Quantum Max Cut on a graph with 6 vertices and 10 edges, with weights

On 6 qubits, hᵢⱼ = (1 − SWAPᵢⱼ)/2 projects on a singlet. Bound the top eigenvalue λ of Σ w hᵢⱼ over the 10 edges:
w = 3 on 2–3, 2–5, 3–4, 3–6, 4–5, 5–6
w = 2 on 1–2, 1–4, 1–6
w = 1 on 3–5

Bounds are rounded outwards (lower ones down, upper ones up). Percentages come from the printed bounds, and the share of λ that the matching achieves is rounded down.

Any state's score bounds λ from below. A maximum cut, {1,3,5} | {2,4,6}, misses 3–5, and scores 24/2 as a product state. Singlets on the matching 1–2, 3–4, 5–6 leave 1/4 on the other edges, and score 8 + 17/4 = 12.25.

From above, a star of d edges has Σh ≤ (d+1)/2, so the positive parts of 2⟨h⟩ − 1 form a fractional matching. Its dual, yᵢ + yⱼ ≥ w with y = 2 on {2,4,6} and 1 on {3,5} (0 elsewhere), gives λ ≤ (25 + 8)/2 = 16.5.

Squares of Hermitian operators are nonnegative, and expand by h² = h and {hᵢⱼ, hᵢₖ} = (hᵢⱼ + hᵢₖ − hⱼₖ)/2. Images are under the 12 symmetries generated by (4 6), (3 5) and (2 4).
  (2 − (h₁₂ + h₂₃ + h₂₅))² = 4 − 2(h₁₂ + h₂₃ + h₂₅) − 0.5(h₁₃ + h₁₅ + h₃₅), weight 2, 3 images
  (2 − (h₂₃ + h₃₄ + h₃₅ + h₃₆))² = 4 − 1.5(h₂₃ + h₃₄ + h₃₅ + h₃₆) − 0.5(h₂₄ + h₂₅ + h₂₆ + h₄₅ + h₄₆ + h₅₆), weight 1, 2 images
The weighted sum is ≥ 0, with constant 3×2×4 + 2×4 = 32. Dropping non-edges, each coefficient of −h should reach 2w:
  1–2, 1–4, 1–6: 2×2 = 4
  2–3, 2–5, 3–4, 3–6, 4–5, 5–6: 2×2 + 1.5 + 0.5 = 6
  3–5: 3×2×0.5 + 2×1.5 = 6
So λ ≤ 32/2 = 16.

An eigenstate of total spin 0 attains this, so λ = 16 exactly, and the stars are 3.1% off. At level k of a hierarchy, a semidefinite program finds the best sum of squares of degree-k polynomials in Paulis or swaps:
  Pauli level 1 (5 moments): λ ≤ 23.5001, 47% off
  swap level 1 (13 moments): λ ≤ 16.00001, <0.001% off

Total spin 3 scores 0. For each lower total spin S, the top eigenvalue, and its bound from swap level 1 with ⟨hS²⟩ = S(S+1)⟨h⟩ imposed:
  S = 2, irrep [5,1], dimension 6 − 1 = 5: x/2 ≈ 8.212, where x² − 23x + 108 = 0; bound 8.213
  S = 1, irrep [4,2], dimension 15 − 6 = 9: 13.5; bound 13.501
  S = 0, irrep [3,3], dimension 20 − 15 = 5: 16; bound 16.001
Only S = 0 has a bound reaching λ.

By the printed squares alone, the matching achieves 12.25/16 ≥ 76.5% of λ.